The best shape of cluster for the t–J model on the square bilayer at n = 1/2

Spin-½ electrons move on an infinite two-dimensional lattice with sites A and B in each cell, and the operators c are projected so that no site is doubly occupied. Each cell's bonds, with the far end's cell offset in brackets, are of two types:
  α: A–A(1,0), B–B(1,0), A–A(0,1), B–B(0,1), with t = 1, J = 0.3
  β (between the layers): A–B, with t = 0.7, J = 0.15
Each site has five bonds.

  H = Σ_bonds [−t T_ij + J(S_i·S_j − (1/4) n_i n_j)],

with T_ij = Σ_σ (c†_iσ c_jσ + h.c.), n_i = n_i↑ + n_i↓ and S_i the spin at i. There are n = 1/2 electrons per site, or 1 per cell, and e is the ground-state energy per site.

Which of these clusters of six sites gives the highest lower bound on e? Sites are named by position, so B10 is site B of cell (1,0).
  (a) A00 B00 A01 A11 A12 B12
  (b) A01 B01 A02 A10 B10 B11
  (c) A01 B01 A10 A11 A12 A20
  (d) A00 B00 A01 B10 A11 A12
  (e) A01 A10 A11 B11 A12 A21
  (f) A01 B01 A02 A10 A11 B11
  (g) A00 A01 B01 A02 A10 A11
  (h) A00 B00 A01 B01 A10 B10
  (i) A00 B00 A01 B01 A10 A11

Bounds are rounded outwards (lower ones down, upper ones up), and a tiny safety margin can shift even round values. Gaps come from the printed numbers.

Averaging a ground state over the lattice's symmetries keeps its energy and gives equivalent terms equal means. All sites are equivalent. So if a cluster operator h has the same total coefficient, for each type of term, as one cell of H − μ Σ n_i, then 2e − μ = ⟨h⟩, which is at least the lowest level λ of h over all sectors of particle number and Sᶻ. Each bound has its own best μ, and a cluster's means refer to a mixture of the lowest states of h with the right density. A cell has four α bonds and one β bond, so with the sites numbered as listed, equal weights are:
cluster | bonds | shape | weight of a bond (α, β) | of a site
(a) | α 13 34 45, β 12 56 | path | 4/3, 1/2 | 1/3
(b) | α 13 26 56, β 12 45 | path | 4/3, 1/2 | 1/3
(c) | α 14 34 36 45, β 12 | tree | 1, 1 | 1/3
(d) | α 13 24 35 56, β 12 | path | 1, 1 | 1/3
(e) | α 13 23 35 36, β 34 | star | 1, 1 | 1/3
(f) | α 13 15 26 45, β 12 56 | 4-ring, two dangling sites | 1, 1/2 | 1/3
(g) | α 12 15 24 26 56, β 23 | 4-ring, two dangling sites | 4/5, 1 | 1/3
(h) | α 13 15 24 26, β 12 34 56 | two 4-rings | 1, 1/3 | 1/3
(i) | α 13 15 24 36 56, β 12 34 | two 4-rings | 4/5, 1/2 | 1/3

Upper bounds come from trial states. Uncorrelated sites, filled at random, have energy −27/640. A Fermi sea with one fixed spin direction on each site (a net spin of 0.25 per site) gives e ≤ −0.8679. Separate strips holding 4/5 of the bonds, in matrix-product states of bond dimension 120, give e ≤ −0.8854. A gap is the distance from a lower bound to −0.8854, relative to the energy −27/640 + 0.8854 ≈ 0.8432 gained over the uncorrelated sites.

Each bound is at its best μ. N lists the particle numbers in one optimal mixture, with uncertified probabilities.
cluster | equal weights | optimized weights | gap | N | seconds
(a) | −1.6632 | −1.6417 | 90% | 3 | 0.1
(b) | −1.8232 | −1.6723 | 93% | 3 | 0.3
(c) | −1.6641 | −1.5567 | 80% | 2 (0.027), 3 (0.946), 4 (0.027) | 0.3
(d) | −1.7419 | −1.6412 | 90% | 2 (0.024), 3 (0.952), 4 (0.024) | 0.2
(e) | −1.3579 | −1.3344 | 53% | 2 (0.31), 3 (0.38), 4 (0.31) | 0.1
(f) | −1.6962 | −1.5393 | 78% | 2 (0.12), 3 (0.76), 4 (0.12) | 0.2
(g) | −1.4855 | −1.4394 | 66% | 3 | 0.2
(h) | −1.5780 | −1.5563 | 80% | 2 (0.116), 3 (0.769), 4 (0.115) | 0.1
(i) | −1.6239 | −1.5312 | 77% | 2 (0.14), 3 (0.72), 4 (0.14) | 0.2

Cluster (e) is best either way. More bonds do not settle it: (h) has 7, against 5 in (e). Reweighting helps (f) most, by 0.1569.

The weights of (b), at μ = −0.49, round to
  h = −0.34 T_13 − 2.01 T_26 − 1.65 T_56 − 0.6 T_12 − 0.1 T_45 + 0.41 S_1·S_3 + 0.51 S_2·S_6 + 0.28 S_5·S_6 + 0.07 S_1·S_2 + 0.08 S_4·S_5 + 0.11 n_1 n_3 − 0.23 n_2 n_6 − 0.18 n_5 n_6 − 0.0475 n_1 n_2 + 0.01 n_4 n_5 + 0.08 n_1 + 0.28 n_2 + 0.04 n_3 + 0.16 n_5 + 0.42 n_6.
With 0, 1, 2, … electrons the lowest levels are about 0.00, −2.33, −2.810, −2.855, −2.829, −2.46, −0.14. The proved minimum gives e ≥ [−2.8546 − 0.49]/2 = −1.6723.

The weights of (g), at μ = 0, round to
  h = −2.16(T_12 + T_26)/2 − 1.03(T_15 + T_56)/2 − 0.81 T_24 − 0.7 T_23 + 0.55(S_1·S_2 + S_2·S_6)/2 + 0.29(S_1·S_5 + S_5·S_6)/2 + 0.36 S_2·S_4 + 0.15 S_2·S_3 + 0.52(n_1 n_2 + n_2 n_6)/2 − 1.43(n_1 n_5 + n_5 n_6)/2 + 0.61 n_2 n_4 − 0.0375 n_2 n_3 + 0.23(n_1 + n_6)/2 − 0.49 n_2 − 0.05 n_3 − 0.41 n_4 + 0.72 n_5.
The levels are about 0.00, −2.19, −2.836, −2.879, −2.869, −2.66, −0.88. The proved minimum gives e ≥ −2.8788/2 = −1.4394.

For (e), at μ = 0.27, h is the sum over rows of the coefficient times the average of the operators.
operators | equal share | mean at equal shares (uncertified) | optimized coefficient, rounded
n_i, total −0.54:
  n_1, n_2, n_5, n_6 | 2/3 | 0.38 | −0.66
  n_3 | 1/6 | 0.53 | 0.19
  n_4 | 1/6 | 0.97 | −0.07
The terms that leave no choice add −4(T_13 + T_23 + T_35 + T_36)/4 − 0.7 T_34 + 1.2(S_1·S_3 + S_2·S_3 + S_3·S_5 + S_3·S_6)/4 − 0.3(n_1 n_3 + n_2 n_3 + n_3 n_5 + n_3 n_6)/4 + 0.15 S_3·S_4 − 0.0375 n_3 n_4.
The levels are about 0.00, −2.11, −2.941, −2.936, −2.940, −2.912, −1.36. The proved minimum gives e ≥ [−2.9410 + 0.27]/2 = −1.3355. A separate certificate, not shown, has less rounded coefficients, and its own minimum over all particle numbers gives −1.3344. Equal weights let ⟨n_4⟩ exceed ⟨n_1⟩ by 0.59, and the optimum brings both to about 0.50.

The gap 0.4490 of (e) splits among the terms of H by the difference of their uncertified means:
term | coefficient per site | mean in the bound | in the best trial state | part of the gap
T_ij on α bonds | −2 | 0.553 | 0.377 | 0.352
T_ij on β bonds | −0.35 | 0.407 | 0.198 | 0.073
S_i·S_j on α bonds | 0.6 | −0.083 | −0.043 | 0.024
Three smaller terms, not listed, make up −0.0003.

Two shapes can share H, each adding its own λ. Pairing (e) with (a), (b), (c), (d), (f), (g), (h) or (i) gains nothing at this precision.

Result: −1.3344 ≤ e ≤ −0.8854, a gap of 53%. The lower bound comes from the separate certificate for cluster (e). The best mean-field energy found, −0.8679, is too high by 0.0175 to 0.4665.

With J set to zero, the optimized bounds become (a) −1.5672, (b) −1.6001, (c) −1.4923, (d) −1.5672, (e) −1.2512, (f) −1.4865, (g) −1.3623, (h) −1.4864 and (i) −1.4544, so the lead is unchanged.